Is there a gap in a qutrit chain with the moves 01 ↔ 20, 02 ↔ 10 and 11 ↔ 12?

Each site of an infinite chain has the states |0⟩, |1⟩, |2⟩, and H = Σhᵢ, where hᵢ acts on 2 consecutive sites as P₁ + P₂ + P₃ + (1/2)P₄, with orthogonal projectors on
P₁: |01⟩ + 2|20⟩
P₂: |02⟩ + |10⟩
P₃: 2|11⟩ − |12⟩
P₄: the span of |21⟩, |22⟩
Bound Δ, the infimum of the positive spectrum over all finite defects and domain walls between zero-energy states.

All bounds are rounded outwards (lower ones down, upper ones up). The percentage width comes from the printed bounds, as does the percentage after “at least”, which is rounded down.

The moves conserve the count N(1) + N(2). Up to period 3, the repeating pattern on which no term acts is 0.

Upper bounds. H maps a finite defect in such patterns only to other shapes and positions of it, and any positive level among these is at least Δ (z is the Bloch phase per step, tried at ±1). A search of hundreds of defects for low levels gave this example:
- …000 1 000… and …000 2 000… form a closed class, which travels in steps of 2. On it 10H = [[7,4+5z⁻¹], [4+5z,13]]. At z = 1 the lowest level is (10 − 3√10)/10 ≤ 0.0513168.

On 3 sites, h₁+h₂ splits the strings on which it acts into connected classes:
001 020 100: [[2,4,0], [4,13,5], [0,5,5]]/10, characteristic polynomial x(5x² − 10x + 3), eigenvalues 0, (5 − √10)/5, (5 + √10)/5
002 010 200: [[5,5,0], [5,7,4], [0,4,8]]/10, characteristic polynomial x(10x² − 20x + 9), eigenvalues 0, (10 − √10)/10, (10 + √10)/10
011 012 201 202 210 220: [[10,−4,4,0,0,0], [−4,4,0,4,0,0], [4,0,10,0,0,4], [0,4,0,13,5,0], [0,0,0,5,10,0], [0,0,4,0,0,13]]/10, characteristic polynomial 5000x⁶ − 30000x⁵ + 69200x⁴ − 76425x³ + 40572x² − 8669x + 254, eigenvalues 0.0345, 0.540, 0.745, 1.23, …
021 022 101 102 110 120: [[10,0,5,0,0,0], [0,10,0,5,0,0], [5,0,7,0,0,4], [0,5,0,10,5,0], [0,0,0,5,13,−4], [0,0,4,0,−4,10]]/10, characteristic polynomial 800x⁶ − 4800x⁵ + 11072x⁴ − 12288x³ + 6678x² − 1595x + 125, eigenvalues 0.149, 0.347, 0.841, 1.25, …
111 112 121 122: [[16,−4,−4,0], [−4,10,0,−4], [−4,0,7,0], [0,−4,0,7]]/10, characteristic polynomial (10x² − 15x + 4)(10x² − 25x + 11), eigenvalues (15 − √65)/20, (25 − √185)/20, (15 + √65)/20, (25 + √185)/20
211 212: [[13,−4], [−4,7]]/10, eigenvalues 1/2, 3/2
221 (and 1 more with this spectrum): 1

A short certificate, checked exactly, is M = 0.73{h₁,h₂} + 0.27{h₂,h₃} + {h₁,h₃} + ΣᵢΣ_P aᵢ(P) g(P) Pᵢ ≥ 0, where h = Σg(P) P:
projector | g | a₁, a₂, a₃ | g − Σa
P₁ | 1 | 0.25, 0.55, 0.16 | 0.04
P₂ | 1 | 0.46, 0.4, 0.1 | 0.04
P₃ | 1 | 0.3, 0.5, 0.16 | 0.04
P₄ | 1/2 | −0.05, 0.35, 0.16 | 0.04
The anticommutators have total weight 1 at each distance up to 2, as in H², and farther terms commute and have products ≥ 0. So the translates of M add up to at most H² − 0.04H, and Δ ≥ 0.04.

Lower bounds. Let εₘ be the least nonzero level of m consecutive terms with open ends. Terms more than 1 apart commute, so their products are ≥ 0, and ‖h‖ ≤ 1. Squaring the block and adding its translates, as Knabe did, then gives Δ ≥ (mεₘ − 1)/(m − 1), which no length below makes positive. More flexibly, a semidefinite program makes Σᵢⱼhᵢhⱼ/(m − |i − j|) − γΣhᵢ/m + Y⊗1 − 1⊗Y ≥ 0 on the block, where Y acts on the excited states of m − 1 terms, within each class of strings that they connect. Over all translates Y cancels and only distant products are missing, so H² ≥ γH and Δ ≥ γ.
m | largest matrix | εₘ ≥ | in the class of | unknowns in Y | γ | seconds
2 | 6 | 0.0345 | 011 | 5 | fails (≈ −0.58) | 0.03
3 | 16 | 0.0316 | 0011 | 63 | 0.0513166 | 0.09
4 | 40 | 0.0311 | 00011 | – | not run | 0.02
5 | 120 | 0.0297 | 000011 | – | not run | 0.06

What mattered at m = 3. Each version of that inequality is limited by a worst block state (uncertified), whose products at distance 0, 1, … add up to about the best γ, in units of its energy. With Y = 0 it has 3, 62, 35% of its energy on successive terms, whereas Y forces equal shares.
version | % of its energy in the leading parts of h | products by distance | γ
Y = 0 | P₄: 36, P₂: 33, P₁: 29, P₃: 2 | 0.818, −1.174, 0.126 | none
no products beyond distance 1 | P₂: 43, P₁: 33, P₄: 21, P₃: 3 | 0.8963, −0.8745 | 0.0218
full | P₁: 50, P₂: 50 | 1.0000, −0.9487, ≈0 | 0.0513166

So 0.0513166 ≤ Δ ≤ 0.0513168, a width of under 0.001% of the upper bound. The level ε₅ ≤ 0.0298, with 1, 3, 8, 66, 22% of its energy on successive terms, lies at least 41% below Δ: the ends put it inside the bulk gap.